Testing nine moments of four fermion modes

The c are fermion operators, and n = c†c. Does any state have these means?
  (a) ⟨n₂⟩ = 1, ⟨n₃⟩ = 0.5, ⟨n₁n₃⟩ = 0.4, ⟨n₁n₄⟩ = 0.4, ⟨n₂n₃⟩ = 0.3, ⟨n₂n₄⟩ = 0.3, ⟨n₃n₄⟩ = 0.4, ⟨n₁c†₃c₄⟩ = −0.2, ⟨c†₁c†₂c₄c₃⟩ = −0.4
  (b) ⟨n₂⟩ = 0.1, ⟨n₃⟩ = 0.85, ⟨n₁n₃⟩ = 0.8, ⟨n₁n₄⟩ = 0.05, ⟨n₂n₃⟩ = 0, ⟨n₂n₄⟩ = 0.05, ⟨n₃n₄⟩ = 0.05, ⟨n₁c†₃c₄⟩ = 0.2, ⟨c†₁c†₂c₄c₃⟩ = −0.05
  (c) ⟨n₂⟩ = 0.68, ⟨n₃⟩ = 0.8, ⟨n₁n₃⟩ = 0, ⟨n₁n₄⟩ = 0.16, ⟨n₂n₃⟩ = 0.64, ⟨n₂n₄⟩ = 0.04, ⟨n₃n₄⟩ = 0.16, ⟨n₁c†₃c₄⟩ = 0, ⟨c†₁c†₂c₄c₃⟩ = 0
  (d) ⟨n₂⟩ = 0.4, ⟨n₃⟩ = 0.32, ⟨n₁n₃⟩ = 0.1, ⟨n₁n₄⟩ = 0.28, ⟨n₂n₃⟩ = 0.2, ⟨n₂n₄⟩ = 0.12, ⟨n₃n₄⟩ = 0.32, ⟨n₁c†₃c₄⟩ = −0.2, ⟨c†₁c†₂c₄c₃⟩ = 0.24

(a) For A = x₁·c†₂c₄c₃ + x₂·n₃c₁ + x₃·c†₃c₄c₁ with real x, every state has ⟨A†A + AA†⟩ = xᵀMx ≥ 0 (the T2 condition). Here Mᵢⱼ is the real part of ⟨Oᵢ†Oⱼ + OⱼOᵢ†⟩, for the operators O in A. The given means are real, so the adjoint of each operator has the same mean:
  M₁₁ = ⟨n₂⟩ − ⟨n₂n₃⟩ − ⟨n₂n₄⟩ + ⟨n₃n₄⟩; M₁₂ = −⟨c†₁c†₂c₄c₃⟩; M₁₃ = 0
  M₂₂ = ⟨n₃⟩; M₂₃ = ⟨n₁c†₃c₄⟩
  M₃₃ = ⟨n₃⟩ − ⟨n₁n₃⟩ + ⟨n₁n₄⟩ − ⟨n₃n₄⟩
With the given numbers, M = [[0.8, 0.4, 0], [0.4, 0.5, −0.2], [0, −0.2, 0.1]]. No principal 2 × 2 minor is negative. Completing squares,
  10xᵀMx = (−2x₂ + x₃)² + (4x₁ + x₂)² − 8x₁².

The squared forms are independent, so a negative coefficient makes xᵀMx negative for some x, and no state has these means. For example, A = −2n₃c₁ + c†₂c₄c₃ − 3c†₃c₄c₁ demands ⟨n₂⟩ + 13⟨n₃⟩ − 9⟨n₁n₃⟩ + 9⟨n₁n₄⟩ − ⟨n₂n₃⟩ − ⟨n₂n₄⟩ − 8⟨n₃n₄⟩ + 12⟨n₁c†₃c₄⟩ + 4⟨c†₁c†₂c₄c₃⟩ ≥ 0, but 1 + 13·0.5 − 9·0.4 + 9·0.4 − 0.3 − 0.3 − 8·0.4 + 12·(−0.2) + 4·(−0.4) = −0.3.

(b) With the given numbers, M = [[0.1, 0.05, 0], [0.05, 0.85, 0.2], [0, 0.2, 0.05]]. Completing squares,
  20xᵀMx = (4x₂ + x₃)² + (x₁ + x₂)² + x₁².

No square has a negative coefficient, which proves nothing by itself. But the means are those of −|1100⟩ + 4|1010⟩ + |1001⟩ − |0101⟩ + |0011⟩ (created in the order of the modes), of squared norm 20.

(c) With the given numbers, M = [[0.16, 0, 0], [0, 0.8, 0], [0, 0, 0.8]]. Completing squares,
  25xᵀMx = 4x₁² + 20x₂² + 20x₃².

The means pass, and are those of 2|1001⟩ + 4|0110⟩ − |0101⟩ − 2|0011⟩, of squared norm 25.

(d) With the given numbers, M = [[0.4, −0.24, 0], [−0.24, 0.32, −0.2], [0, −0.2, 0.18]]. Completing squares,
  50xᵀMx = (4/5)(5x₁ − 3x₂)² + (1/9)(−10x₂ + 9x₃)² − (104/45)x₂².

No state has these means: A = 2n₃c₁ + c†₂c₄c₃ + 2c†₃c₄c₁ demands ⟨n₂⟩ + 8⟨n₃⟩ − 4⟨n₁n₃⟩ + 4⟨n₁n₄⟩ − ⟨n₂n₃⟩ − ⟨n₂n₄⟩ − 3⟨n₃n₄⟩ + 8⟨n₁c†₃c₄⟩ − 4⟨c†₁c†₂c₄c₃⟩ ≥ 0, but 0.4 + 8·0.32 − 4·0.1 + 4·0.28 − 0.2 − 0.12 − 3·0.32 + 8·(−0.2) − 4·0.24 = −0.16.